A rotor, row by row in Fourier space

(a) A particle on a ring has H = (p − 1/3)² + V on 2π-periodic functions, with p = −i d/dθ and V = −cos θ + 2 cos 2θ. Enclose its lowest energy E₀.
(b) As in (a), with H = (p − 1/2)² + V.

Bounds are rounded outwards (lower ones down, upper ones up). Gaps and percentages come from the rounded numbers as printed.

(a) On e^(inθ), H has the diagonal dₙ = (n − 1/3)², with −1/2 at distance 1 and 1 at distance 2. For weights wₙ > 0, 2|ab| ≤ ta² + b²/t with t = wₘ/wₙ on each link shows that H ≥ E if (dₙ − E)wₙ ≥ Σ|Hₙₘ|wₘ, summed over m ≠ n, in every row. Start from w = 1 and raise the weights to the least integers that work.

For E = −3/2 the weights are 2, 3, 5, 4, 2 at n = −2, …, 2:
  n = −2: (125/18)·2 = 125/9 ≥ (1/2)(1 + 3) + (1 + 5) = 8
  n = −1: (59/18)·3 = 59/6 ≥ (1/2)(2 + 5) + (1 + 4) = 17/2
  n = 0: (29/18)·5 = 145/18 ≥ (1/2)(3 + 4) + (2 + 2) = 15/2
  n = 1: (35/18)·4 = 70/9 ≥ (1/2)(5 + 2) + (3 + 1) = 15/2
  n = 2: (77/18)·2 = 77/9 ≥ (1/2)(4 + 1) + (5 + 1) = 17/2
Further out w = 1, the left side is at least 155/18 and the right at most 13/2. So E₀ ≥ −3/2 = −1.5.

For E = −6/5 the weights are 2, 6, 15, 28, 24, 11, 4 at n = −3, …, 3:
  n = −3: (554/45)·2 = 1108/45 ≥ (1/2)(1 + 6) + (1 + 15) = 39/2
  n = −2: (299/45)·6 = 598/15 ≥ (1/2)(2 + 15) + (1 + 28) = 75/2
  n = −1: (134/45)·15 = 134/3 ≥ (1/2)(6 + 28) + (2 + 24) = 43
  n = 0: (59/45)·28 = 1652/45 ≥ (1/2)(15 + 24) + (6 + 11) = 73/2
  n = 1: (74/45)·24 = 592/15 ≥ (1/2)(28 + 11) + (15 + 4) = 77/2
  n = 2: (179/45)·11 = 1969/45 ≥ (1/2)(24 + 4) + (28 + 1) = 43
  n = 3: (374/45)·4 = 1496/45 ≥ (1/2)(11 + 1) + (24 + 1) = 31
Further out w = 1, the left side is at least 659/45 and the right at most 29/2. So E₀ ≥ −6/5 = −1.2.

The amplitudes −2, 0, 11, 6, −3, −1 from n = −2 give E₀ ≤ [196/9 + 121/9 + 16 + 25 + 64/9 − (66 − 18 + 3) + 2(−22 − 33 − 6)]/(4 + 121 + 36 + 9 + 1) = −269/513 < −0.524.

So −1.200 ≤ E₀ ≤ −0.524, a gap of 44% of the zero-point energy (1.52). Numerically (uncertified) E₀ ≈ −0.5378. On the same scale the lower bounds −1.500 and −1.200 miss it by 63% and 44%, and the upper by 0.91%. Weights ignore the links' signs, and so can't pass about −1.143, the numerical level with every link made negative.

(b) On e^(inθ), H has the diagonal dₙ = (n − 1/2)², with −1/2 at distance 1 and 1 at distance 2.

For E = −3/2 the weights are 2, 4, 4, 2 at n = −1, …, 2, and by symmetry half the rows suffice:
  n = 1: (7/4)·4 = 7 ≥ (1/2)(4 + 2) + (2 + 1) = 6
  n = 2: (15/4)·2 = 15/2 ≥ (1/2)(4 + 1) + (4 + 1) = 15/2
Further out w = 1, the left side is at least 31/4 and the right at most 13/2. So E₀ ≥ −3/2 = −1.5.

For E = −6/5 the weights are 2, 5, 10, 10, 5, 2 at n = −2, …, 3, and by symmetry half the rows suffice:
  n = 1: (29/20)·10 = 29/2 ≥ (1/2)(10 + 5) + (5 + 2) = 29/2
  n = 2: (69/20)·5 = 69/4 ≥ (1/2)(10 + 2) + (10 + 1) = 17
  n = 3: (149/20)·2 = 149/10 ≥ (1/2)(5 + 1) + (10 + 1) = 14
Further out w = 1, the left side is at least 269/20 and the right at most 15/2. So E₀ ≥ −6/5 = −1.2.

The amplitudes −1, −1, 5, 5, −1, −1 from n = −2 give E₀ ≤ [25/4 + 9/4 + 25/4 + 25/4 + 9/4 + 25/4 − (1 − 5 + 25 − 5 + 1) + 2(−5 − 5 − 5 − 5)]/(1 + 1 + 25 + 25 + 1 + 1) = −55/108 < −0.509.

So −1.200 ≤ E₀ ≤ −0.509, a gap of 45% of the zero-point energy (1.54). Numerically (uncertified) E₀ ≈ −0.5208. On the same scale the lower bounds −1.500 and −1.200 miss it by 64% and 44%, and the upper by 0.77%. Weights ignore the links' signs, and so can't pass about −1.142, the numerical level with every link made negative.